Kerr modes with pair hopping on an infinite diamond chain

The a are boson annihilation operators, with no limit on the numbers n = a†a. H is the sum of h over all shifts of the site numbers by multiples of 3. Enclose the ground-state energy per cell, e₀, for
  (a) h = a₁†a₁ + 4a₂†a₂ + 4a₃†a₃ + 5a₁†²a₁² + 5a₂†²a₂² + 5a₃†²a₃² − (8a₁ + 4a₂ + 4a₃ + a₂†²a₁² + a₃†²a₁² + a₃†²a₂² + a₄†²a₂² + a₄†²a₃² + h.c.)
  (b) h = −4a₁†a₁ + 6a₂†a₂ − 8a₃†a₃ + 5a₁†²a₁² + 5a₂†²a₂² + 6a₃†²a₃² − (4a₁ + 4a₂ + 12a₃ + a₂†²a₁² + a₃†²a₁² + a₃†²a₂² + a₄†²a₂² + a₄†²a₃² + h.c.)
  (c) h = −2a₁†a₁ − 4a₂†a₂ − 4a₃†a₃ + 6a₁†²a₁² + 7a₂†²a₂² + 7a₃†²a₃² − (12a₁ + 12a₂ + 12a₃ + a₂†²a₁² + a₃†²a₁² + a₃†²a₂² + a₄†²a₂² + a₄†²a₃² + h.c.)
  (d) h = 5a₁†²a₁² + 5a₂†²a₂² + 6a₃†²a₃² − (12a₁ + 2a₂ + 2a₃ + a₂†²a₁² + a₃†²a₁² + a₃†²a₂² + a₄†²a₂² + a₄†²a₃² + h.c.)

Bounds are rounded outwards (lower ones down, upper ones up). Percentages come from the rounded numbers as printed.

(a) With |A|² = A†A, put each term that changes the n's into a square:
  (1/2)|a₁² − 2a₂²|² = (1/2)a₁†²a₁² + 2a₂†²a₂² − (a₂†²a₁² + h.c.)
  (1/2)|a₁² − 2a₃²|² = (1/2)a₁†²a₁² + 2a₃†²a₃² − (a₃†²a₁² + h.c.)
  |a₂² − a₃²|² = a₂†²a₂² + a₃†²a₃² − (a₃†²a₂² + h.c.)
  (1/2)|2a₂² − a₄²|² = 2a₂†²a₂² + (1/2)a₄†²a₄² − (a₄†²a₂² + h.c.)
  (1/2)|2a₃² − a₄²|² = 2a₃†²a₃² + (1/2)a₄†²a₄² − (a₄†²a₃² + h.c.)
  (2/5)|−5 + 4a₁|² = 10 + (32/5)a₁†a₁ − (8a₁ + h.c.)
  4|−1 + a₂|² = 4 + 4a₂†a₂ − (4a₂ + h.c.)
  4|−1 + a₃|² = 4 + 4a₃†a₃ − (4a₃ + h.c.)
Since a†²a² = n(n − 1), what is left, up to shifts, is −18 and a function of each whole number n:
  3n₁(n₁ − 1) − (27/5)n₁ ≥ −27/5, at n₁ = 1
  nothing on site 2
  nothing on site 3
The squares are nonnegative, so adding all this gives e₀ ≥ −117/5 = −23.4.

For an upper bound, take coherent states with α = (1, 0.8, 0.8) in every cell, which replace each a and a† by its α. Then ⟨h⟩ = 1 + 4·0.64 + 4·0.64 + 5 + 5·0.4096 + 5·0.4096 − 16 − 8·0.8 − 8·0.8 − 2·0.64 − 2·0.64 − 2·0.4096 − 2·0.64 − 2·0.64 = −19.5232.

Hence −23.4 ≤ e₀ ≤ −19.5232, a gap of 20% of the trial energy's depth below the vacuum (at 0).

(b) Take
  (1/6)|2a₁² − 3a₂²|² = (2/3)a₁†²a₁² + (3/2)a₂†²a₂² − (a₂†²a₁² + h.c.)
  |a₁² − a₃²|² = a₁†²a₁² + a₃†²a₃² − (a₃†²a₁² + h.c.)
  (1/2)|2a₂² − a₃²|² = 2a₂†²a₂² + (1/2)a₃†²a₃² − (a₃†²a₂² + h.c.)
  (1/6)|3a₂² − 2a₄²|² = (3/2)a₂†²a₂² + (2/3)a₄†²a₄² − (a₄†²a₂² + h.c.)
  |a₃² − a₄²|² = a₃†²a₃² + a₄†²a₄² − (a₄†²a₃² + h.c.)
  (2/3)|−3 + 2a₁|² = 6 + (8/3)a₁†a₁ − (4a₁ + h.c.)
  (2/3)|−2 + 3a₂|² = 8/3 + 6a₂†a₂ − (4a₂ + h.c.)
  (4/5)|−5 + 3a₃|² = 20 + (36/5)a₃†a₃ − (12a₃ + h.c.)
What is left, up to shifts, is −86/3 and
  (5/3)n₁(n₁ − 1) − (20/3)n₁ ≥ −10, at n₁ = 2
  nothing on site 2
  (7/2)n₃(n₃ − 1) − (76/5)n₃ ≥ −123/5, at n₃ = 3
So e₀ ≥ −949/15 ≥ −63.2667.

For an upper bound, take coherent states with α = (1.5, 1, 1.5) in every cell. Then ⟨h⟩ = −4·2.25 + 6 − 8·2.25 + 5·5.0625 + 5 + 6·5.0625 − 8·1.5 − 8 − 24·1.5 − 2·2.25 − 2·5.0625 − 2·2.25 − 2·2.25 − 2·5.0625 = −50.0625.

Hence −63.2667 ≤ e₀ ≤ −50.0625, a gap of 26% of the trial energy's depth below the vacuum (at 0).

(c) Take
  |a₁² − a₂²|² = a₁†²a₁² + a₂†²a₂² − (a₂†²a₁² + h.c.)
  (1/12)|3a₁² − 4a₃²|² = (3/4)a₁†²a₁² + (4/3)a₃†²a₃² − (a₃†²a₁² + h.c.)
  |a₂² − a₃²|² = a₂†²a₂² + a₃†²a₃² − (a₃†²a₂² + h.c.)
  |a₂² − a₄²|² = a₂†²a₂² + a₄†²a₄² − (a₄†²a₂² + h.c.)
  (1/12)|4a₃² − 3a₄²|² = (4/3)a₃†²a₃² + (3/4)a₄†²a₄² − (a₄†²a₃² + h.c.)
  2|−3 + 2a₁|² = 18 + 8a₁†a₁ − (12a₁ + h.c.)
  2|−3 + 2a₂|² = 18 + 8a₂†a₂ − (12a₂ + h.c.)
  2|−3 + 2a₃|² = 18 + 8a₃†a₃ − (12a₃ + h.c.)
What is left, up to shifts, is −54 and
  (5/2)n₁(n₁ − 1) − 10n₁ ≥ −15, at n₁ = 2
  4n₂(n₂ − 1) − 12n₂ ≥ −16, at n₂ = 2
  (10/3)n₃(n₃ − 1) − 12n₃ ≥ −52/3, at n₃ = 2
So e₀ ≥ −307/3 ≥ −102.3334.

For an upper bound, take coherent states with α = (1.4, 1.4, 1.4) in every cell. Then ⟨h⟩ = −2·1.96 − 4·1.96 − 4·1.96 + 6·3.8416 + 7·3.8416 + 7·3.8416 − 24·1.4 − 24·1.4 − 24·1.4 − 2·3.8416 − 2·3.8416 − 2·3.8416 − 2·3.8416 − 2·3.8416 = −81.984.

Hence −102.3334 ≤ e₀ ≤ −81.984, a gap of 25% of the trial energy's depth below the vacuum (at 0).

(d) Take
  (1/6)|2a₁² − 3a₂²|² = (2/3)a₁†²a₁² + (3/2)a₂†²a₂² − (a₂†²a₁² + h.c.)
  (1/2)|a₁² − 2a₃²|² = (1/2)a₁†²a₁² + 2a₃†²a₃² − (a₃†²a₁² + h.c.)
  |a₂² − a₃²|² = a₂†²a₂² + a₃†²a₃² − (a₃†²a₂² + h.c.)
  (1/6)|3a₂² − 2a₄²|² = (3/2)a₂†²a₂² + (2/3)a₄†²a₄² − (a₄†²a₂² + h.c.)
  (1/2)|2a₃² − a₄²|² = 2a₃†²a₃² + (1/2)a₄†²a₄² − (a₄†²a₃² + h.c.)
  2|−3 + 2a₁|² = 18 + 8a₁†a₁ − (12a₁ + h.c.)
  2|−1 + a₂|² = 2 + 2a₂†a₂ − (2a₂ + h.c.)
  2|−1 + a₃|² = 2 + 2a₃†a₃ − (2a₃ + h.c.)
What is left, up to shifts, is −22 and
  (8/3)n₁(n₁ − 1) − 8n₁ ≥ −32/3, at n₁ = 2
  n₂(n₂ − 1) − 2n₂ ≥ −2, at n₂ = 1
  n₃(n₃ − 1) − 2n₃ ≥ −2, at n₃ = 1
So e₀ ≥ −110/3 ≥ −36.6667.

For an upper bound, take coherent states with α = (1.4, 1, 1) in every cell. Then ⟨h⟩ = 5·3.8416 + 5 + 6 − 24·1.4 − 4 − 4 − 2·1.96 − 2·1.96 − 2 − 2·1.96 − 2·1.96 = −29.072.

Hence −36.6667 ≤ e₀ ≤ −29.072, a gap of 26% of the trial energy's depth below the vacuum (at 0).